Closed walks for free fermions on a graph of seven sites and twelve bonds

Each site has one fermion mode, and the number of particles is free. Enclose the lowest eigenvalue E₀ of
  (a) H = (−c₁†c₂ − c₁†c₃ + c₁†c₄ − c₂†c₃ − c₂†c₄ − c₂†c₅ − c₃†c₄ − c₃†c₅ + c₄†c₅ − c₄†c₆ + c₅†c₆ − c₆†c₇ + h.c.)
  (b) H = (−2c₁†c₂ − 2c₁†c₃ − 2c₁†c₄ − 2c₂†c₃ + c₂†c₄ + c₂†c₅ + c₃†c₄ + c₃†c₅ − 2c₄†c₅ + c₄†c₆ − c₅†c₆ − 2c₆†c₇ + h.c.) + 2c₁†c₁ + 2c₂†c₂ + 2c₃†c₃ + 2c₅†c₅ + c₆†c₆ + c₇†c₇
  (c) H = (−2c₁†c₂ − 2c₁†c₃ − c₁†c₄ − c₂†c₃ − c₂†c₄ − c₂†c₅ − c₃†c₄ − c₃†c₅ − c₄†c₅ − c₄†c₆ − c₅†c₆ − 2c₆†c₇ + h.c.)

Bounds, including intermediate ones, are rounded outwards (lower ones down, upper ones up). Percentages come from the rounded numbers as printed.

(a) Let T be the one-particle matrix. Filling its negative levels gives E₀ = (tr T − S)/2, with S = tr |T|. S is bounded through the traces of powers of T, which are sums over closed walks. Here tr T = 0. Applied to each site's unit vector, T, T² and T³ give
  site 1: (0, −1, −1, 1, 0, 0, 0), (3, 0, 0, 2, 3, −1, 0), (2, −8, −8, 7, 1, 1, 1)
  site 2 (and 3, in another order): (−1, 0, −1, −1, −1, 0, 0), (0, 4, 3, −1, 0, 0, 0), (−8, −2, −3, −7, −8, 1, 0)
  site 4: (1, −1, −1, 0, 1, −1, 0), (2, −1, −1, 5, 1, 1, 1), (7, −7, −7, 4, 8, −5, −1)
  site 5: (0, −1, −1, 1, 0, 1, 0), (3, 0, 0, 1, 4, −1, −1), (1, −8, −8, 8, 0, 4, 1)
  site 6: (0, 0, 0, −1, 1, 0, −1), (−1, 0, 0, 1, −1, 3, 0), (1, 1, 1, −5, 4, −2, −3)
  site 7: (0, 0, 0, 0, 0, −1, 0), (0, 0, 0, 1, −1, 0, 1), (1, 0, 0, −1, 1, −3, 0)
Their squared norms add up to tr T² = 3 + 2·4 + 5 + 4 + 3 + 1 = 24, tr T⁴ = 23 + 2·26 + 34 + 28 + 12 + 3 = 152 and tr T⁶ = 184 + 2·191 + 253 + 210 + 57 + 12 = 1098. By Hölder's inequality, √((tr T²)³/tr T⁴) ≤ S ≤ √(n tr T²) for n sites. That is √(24³/152) ≤ S ≤ √(7·24), or 9.5366 ≤ S ≤ 12.9615.

By the rows' sums of absolute values, every level has a size x between 0 and 5. Sum over the levels a polynomial that is nonnegative there, and whose only odd power is x:
  (x − 2)²(5 − x)(x + 9) = −x⁴ + 57x² − 196x + 180, so S ≤ (−152 + 57·24 + 180·7)/196 = 619/49 ≤ 12.6327
  (x² − 4x + 3)²(x² + 8x + 19) = x⁶ − 23x⁴ + 235x² − 384x + 171, so S ≤ (1098 − 23·152 + 235·24 + 171·7)/384 = 4439/384 ≤ 11.5599
  x(2x − 5)²(5 − x)(8x² + 80x + 225) = −32x⁶ + 1300x⁴ − 18125x² + 28125x, so S ≥ (32·1098 − 1300·152 + 18125·24)/28125 ≥ 9.6901
Finally, E₀ = −S/2.

Hence −5.7800 ≤ E₀ ≤ −4.8450, a gap of 19% of the upper bound's depth below the spectrum's mean (at 0). Numerically (uncertified) E₀ ≈ −5.4298, so the upper bound has 63% of the slack.

(b) Here tr T = 10. Applied to each site's unit vector, T, T² and T³ give
  site 1: (2, −2, −2, −2, 0, 0, 0), (16, −6, −6, −8, 0, −2, 0), (72, −40, −40, −46, 6, −10, 4)
  site 2 (and 3): (−2, 2, −2, 1, 1, 0, 0), (−6, 14, −2, 2, 0, 0, 0), (−40, 46, −18, 24, 8, 2, 0)
  site 4: (−2, 1, 1, 0, −2, 1, 0), (−8, 2, 2, 11, −3, 3, −2), (−46, 24, 24, 29, −27, 21, −8)
  site 5: (0, 1, 1, −2, 2, −1, 0), (0, 0, 0, −3, 11, −5, 2), (6, 8, 8, −27, 33, −23, 12)
  site 6: (0, 0, 0, 1, −1, 1, −2), (−2, 0, 0, 3, −5, 7, −4), (−10, 2, 2, 21, −23, 23, −18)
  site 7: (0, 0, 0, 0, 0, −2, 1), (0, 0, 0, −2, 2, −4, 5), (4, 0, 0, −8, 12, −18, 13)
So tr T² = 16 + 2·14 + 11 + 11 + 7 + 5 = 78, tr T⁴ = 396 + 2·240 + 215 + 159 + 103 + 49 = 1402 and tr T⁶ = 10652 + 2·4684 + 5343 + 2655 + 1931 + 717 = 30666. By Hölder's inequality, √(78³/1402) ≤ S ≤ √(7·78), or 18.3978 ≤ S ≤ 23.3667.

Now x ≤ 8:
  (x − 3)²(8 − x)(x + 14) = −x⁴ + 139x² − 726x + 1008, so S ≤ (−1402 + 139·78 + 1008·7)/726 = 8248/363 ≤ 22.7218
  (x² − 7x + 11)²(x² + 14x + 60) = x⁶ − 65x⁴ + 2225x² − 7546x + 7260, so S ≤ (30666 − 65·1402 + 2225·78 + 7260·7)/7546 ≤ 21.7210
  x(x − 4)²(8 − x)(x² + 16x + 72) = −x⁶ + 104x⁴ − 3712x² + 9216x, so S ≥ (30666 − 104·1402 + 3712·78)/9216 ≥ 18.9229
Finally, E₀ = (10 − S)/2.

Hence −5.8605 ≤ E₀ ≤ −4.4614, a gap of 15% of the upper bound's depth below the spectrum's mean (at 5). Numerically E₀ ≈ −5.6786, so the upper bound has 87% of the slack.

(c) Here tr T = 0. Applied to each site's unit vector, T, T² and T³ give
  site 1: (0, −2, −2, −1, 0, 0, 0), (9, 3, 3, 4, 5, 1, 0), (−16, −30, −30, −21, −11, −9, −2)
  site 2 (and 3): (−2, 0, −1, −1, −1, 0, 0), (3, 7, 6, 4, 2, 2, 0), (−30, −18, −19, −20, −19, −6, −4)
  site 4: (−1, −1, −1, 0, −1, −1, 0), (4, 4, 4, 5, 3, 1, 2), (−21, −20, −20, −16, −14, −12, −2)
  site 5: (0, −1, −1, −1, 0, −1, 0), (5, 2, 2, 3, 4, 1, 2), (−11, −19, −19, −14, −8, −11, −2)
  site 6: (0, 0, 0, −1, −1, 0, −2), (1, 2, 2, 1, 1, 6, 0), (−9, −6, −6, −12, −11, −2, −12)
  site 7: (0, 0, 0, 0, 0, −2, 0), (0, 0, 0, 2, 2, 0, 4), (−2, −4, −4, −2, −2, −12, 0)
So tr T² = 9 + 2·7 + 5 + 4 + 6 + 4 = 42, tr T⁴ = 141 + 2·118 + 87 + 63 + 47 + 24 = 598 and tr T⁶ = 2703 + 2·2398 + 1841 + 1228 + 566 + 188 = 11322. By Hölder's inequality, √(42³/598) ≤ S ≤ √(7·42), or 11.1307 ≤ S ≤ 17.1465.

Now x ≤ 5:
  (x − 2)²(5 − x)(x + 9) = −x⁴ + 57x² − 196x + 180, so S ≤ (−598 + 57·42 + 180·7)/196 = 764/49 ≤ 15.5919
  (x² − 6x + 7)²(x² + 12x + 43) = x⁶ − 51x⁴ + 1191x² − 3024x + 2107, so S ≤ (11322 − 51·598 + 1191·42 + 2107·7)/3024 ≤ 15.0778
  x(x − 3)²(5 − x)(11x² + 121x + 384) = −11x⁶ + 518x⁴ − 9531x² + 17280x, so S ≥ (11·11322 − 518·598 + 9531·42)/17280 = 5377/432 ≥ 12.4467
Finally, E₀ = −S/2.

Hence −7.5389 ≤ E₀ ≤ −6.2233, a gap of 21% of the upper bound's depth below the spectrum's mean (at 0). Numerically E₀ ≈ −7.0491, so the upper bound has 63% of the slack.